The lowest band of a two-dimensional electron in a reversing magnetic field

H = −∂²/∂x² + (−i∂/∂y − A(x))² + V(x) acts in the continuum plane. The field B = A′ is −2 for x < 0, 2 for 0 < x < 1.5, 0 for 1.5 < x < 2.5 and 1 for x > 2.5, and A(0) = 0. V is 0.5 for 0 < x < 1.5, and otherwise 0. Enclose E, the bottom of the spectrum.

Bounds are rounded outwards (lower ones down, upper ones up), and the least values of G and the parabolas' minima are rounded down. Gaps come from the printed numbers.

Here A = −2x, 2x, 3 and x + 0.5 in turn. For ψ = e^(iky)f(x), the potential for f is (A − k)² + V, with lowest level E(k). The commutator of the two velocities gives H ≥ −B + V ≥ −1.5. Dropping the field altogether gives 0.

From above, take f = −9 + 20x − 4x² on 0.5 < x < 4.5, and 0 elsewhere.
x | ∫f² | ∫f′² | ∫Af² | ∫A²f²
0.5 to 1.5 | 848/15 | 448/3 | 416/3 | 36688/105
1.5 to 2.5 | 3248/15 | 64/3 | 3248/5 | 9744/5
2.5 to 4.5 | 4096/15 | 512/3 | 14848/15 | 381952/105
The best k is ⟨A⟩ ≈ 3.25586, with energy 0.62500 + 10.86886 − 10.60062 + 0.05176 (the last from V), so E ≤ 0.945.

At k = 3.3, for any continuous F, expanding ∫(f′ + Ff)² ≥ 0 bounds E(k) by the least of G = F′ − F² + (A − 3.3)² + V.
x | F | G | least
below 0 | 1 + 0.8x | 10.69 + 11.6x + 3.36x² | 0.678
0 to 0.25 | 1 − 7.04x | 3.35 + 0.88x − 45.5616x² | 0.722
0.25 to 0.5 | −0.04 − 2.88x | 8.5084 − 13.4304x − 4.2944x² | 0.719
0.5 to 0.75 | −1.24 − 0.48x | 9.3724 − 14.3904x + 3.7696x² | 0.700
0.75 to 1 | −2.05 + 0.6x | 7.7875 − 10.74x + 3.64x² | 0.687
1 to 1.25 | −2.45 + x | 6.3875 − 8.3x + 3x² | 0.700
1.25 to 1.5 | −2.5 + 1.04x | 6.18 − 8x + 2.9184x² | 0.697
1.5 to 1.75 | −3.16 + 1.48x | −8.4156 + 9.3536x − 2.1904x² | 0.686
1.75 to 2 | −2.18 + 0.92x | −3.7424 + 4.0112x − 0.8464x² | 0.685
2 to 2.25 | −1.78 + 0.72x | −2.3584 + 2.5632x − 0.5184x² | 0.694
2.25 to 2.5 | −1.6 + 0.64x | −1.83 + 2.048x − 0.4096x² | 0.704
2.5 to 2.75 | −1.8 + 0.72x | 5.32 − 3.008x + 0.4816x² | 0.690
2.75 to 3 | −2.02 + 0.8x | 4.5596 − 2.368x + 0.36x² | 0.695
3 to 3.25 | −2.14 + 0.84x | 4.1004 − 2.0048x + 0.2944x² | 0.694
3.25 to 3.5 | −2.14 + 0.84x | 4.1004 − 2.0048x + 0.2944x² | 0.687
3.5 to 3.75 | −2.14 + 0.84x | 4.1004 − 2.0048x + 0.2944x² | 0.690
3.75 to 4 | −1.99 + 0.8x | 4.6799 − 2.416x + 0.36x² | 0.682
above 4 | −2.39 + 0.9x | 3.0279 − 1.298x + 0.19x² | 0.875
So E(3.3) ≥ 0.678, against an uncertified estimate of 0.779.

Outside −4 ≤ k ≤ 7, |A − k| ≥ 4 for 0 ≤ x ≤ 2.5. Any zero of A − k then has 2.5 magnetic lengths of uniform field on each side. Cut out with Neumann ends, that oscillator starts above 0.98|B|, and the potential is higher everywhere else, so E(k) ≥ 0.98. In between, E(k) − k² is a minimum of functions linear in k, so it's concave and lies above its chords. Fine step potentials bound E(k) at each node:
k | E(k) ≥ | parabola below E back to the last node (rounded) | its minimum
−4 | 23.155 | – | –
1 | 1.396 | k² − 1.3518k + 1.7478 | 1.290 at 0.68
2.1 | 1.429 | k² − 3.0700k + 3.4660 | 1.109 at 1.54
3 | 0.820 | k² − 5.7767k + 9.1500 | 0.807 at 2.89
3.22 | 0.781 | k² − 6.3973k + 11.0118 | 0.780 at 3.20
3.3 | 0.779 | k² − 6.5450k + 11.4875 | 0.778 at 3.273
3.5 | 0.796 | k² − 6.7150k + 12.0485 | 0.775 at 3.36
4 | 0.905 | k² − 7.2820k + 14.0330 | 0.776 at 3.64
4.5 | 0.978 | k² − 8.3540k + 18.3210 | 0.873 at 4.18
5 | 0.997 | k² − 9.4620k + 23.3070 | 0.924 at 4.73
5.5 | 0.999 | k² − 10.4960k + 28.4770 | 0.935 at 5.25
6 | 0.999 | k² − 11.5000k + 33.9990 | 0.936 at 5.75
6.5 | 0.999 | k² − 12.5000k + 39.9990 | 0.936 at 6.25
7 | 0.999 | k² − 13.5000k + 46.4990 | 0.936 at 6.75
The weakest stretch, 3.3 to 3.5, gives E ≥ 0.775.

Finite elements at k = 3.291 give E ≤ 0.779294. Adding nodes where the bound is weakest, with each E(k) bounded to five places:
nodes | weakest k | lower | gap/max abs(B) | seconds
2 | 2.51 | −20 | 10 | 0.9
4 | 1.10 | −2.9 | 1.8 | 1
7 | 2.14 | 0.08 | 0.35 | 2
11 | 5.50 | 0.748 | 0.016 | 3
16 | 3.27 | 0.77860 | 3.5e-4 | 5
19 | 3.29 | 0.779227 | 3.4e-5 | 6
With 19 nodes, the parabolas stay above the unrounded upper bound outside [3.27, 3.31], so any minimizing k lies there.

At k = 3.291, ⟨x⟩ ≈ 2.57, ⟨(A − k)²⟩ ≈ 0.282 and E″ ≈ 0.87, and the regions hold 1.1e-4, 0.07386, 0.39623 and 0.52980 of the state (uncertified). The band dips at least 0.220 below the bulk Landau level 1.